A one-dimensional complex A₃B with contact forces

The real line holds three bosons A of mass 1 and charge −1 and one particle B of mass 3 and charge 4. H = Σpᵢ²/2mᵢ + Σgᵢⱼδ(xᵢ − xⱼ) over six pairs (ħ = 1), with the charges' products g(AA) = 1 and g(AB) = −4. Is A₃B stable, and where is the bottom E of its spectrum?

Decimal bounds, including those on the margin of stability, are rounded outwards (lower ones down, upper ones up). Percentages come from the printed bounds.

A pair of reduced mass μ has the cusp exp(−κ|x|), with κ = −μg: κ(AA) = −1 × 1/2 = −1/2 and κ(AB) = 4 × 3/4 = 3. So AB is bound at −½ × 3 × 4 = −6.

Hall–Post: the internal kinetic energy is the sum of the pairs' relative ones with weights (mᵢ + mⱼ)/6, and each weight divides that pair's energy. Dropping the AA repulsion leaves E ≥ −3 × 6/(2/3) = −27.

Barta: E is at least the least Hψ/ψ of any positive ψ. The product ψ of the six cusps cancels every δ, and decays in each gap at the rate a = Σκ of the pairs spanning it. With vᵢ = −∂ᵢ ln ψ/mᵢ, the two orderings up to reflection have
ordering | a | v | Hψ/ψ = −Σ½mv² | probability
AAAB | 2, 5, 9 | −2, −3, −4, 3 | −2 − 9/2 − 8 − 27/2 = −28 | 2/11
AABA | 2, 5, 2 | −2, −3, 1, 2 | −2 − 9/2 − 3/2 − 2 = −10 | 9/11
The least value, in AAAB, proves E ≥ −28. The probabilities go as 1/Πa, and averaging gives E ≤ −146/11 ≤ −13.2727.

The v need not be a gradient. Squaring ∂ᵢ + mᵢvᵢ proves E ≥ −max Σ½mv² whenever the separation speeds of two neighbours, before and after their exchange, add up to at least −2g: −2 for AA and 8 for AB. The optimum rounds to this, with v reversed and negated in mirror images.
ordering | v | Σ½mv²
AAAB | −1.14, −2.14, −3.14, 2.13 | 14.67475
AABA | −2.29, −3.29, 0.71, 3.44 | 14.70705
In AABA, for instance, AA has 2 × (−1) = −2, AB has 4 + 4 = 8 with ABAA and BA has 2.73 + 5.27 = 8 with AAAB. Hence E ≥ −14.70705.

For an upper bound, let the rate in a gap depend freely on the two groups that it separates: a = 2.5 for A–A₂B, 8 for B–A₃ and 5.3 for A₂–AB.
ordering | probability | v | Σ½mv² | contacts Σga
AAAB | 0.2381 | −2.5, −2.8, −2.7, 8/3 | 21.36 | 2.5 + 5.3 − 32 = −24.2
AABA | 0.7619 | −2.5, −2.8, 14/15, 2.5 | 11.48 | 2.5 − 21.2 − 10 = −28.7
The unrounded entries give E ≤ −13.7995, and sums of 3, 8 and 24 such functions, with identical particles told apart and then symmetrized, give −14.0089, −14.0771 and −14.1005 (1.2 s).

Against E ≤ −14.1005, relative gaps are 91% for Hall–Post, 99% for Barta and 4.2% for the unrounded v, whose bound is −14.6958 (6 ms). Dropping the AA repulsion lowers that to −18.530. Uncertified, the optimum's multipliers (and the trial state) give probability 0.651 (0.722) to AABA and 0.349 (0.278) to AAAB, while ⟨δ⟩ is 1.01 (1.19) for AA and 2.70 (2.65) for AB.

The same bound on the fragments gives thresholds of at least −10.8583 for A + A₂B, −6 for A₂ + AB and 0 for B + A₃. So A₃B is stable, by at least 3.2422, or about 23% of |E|.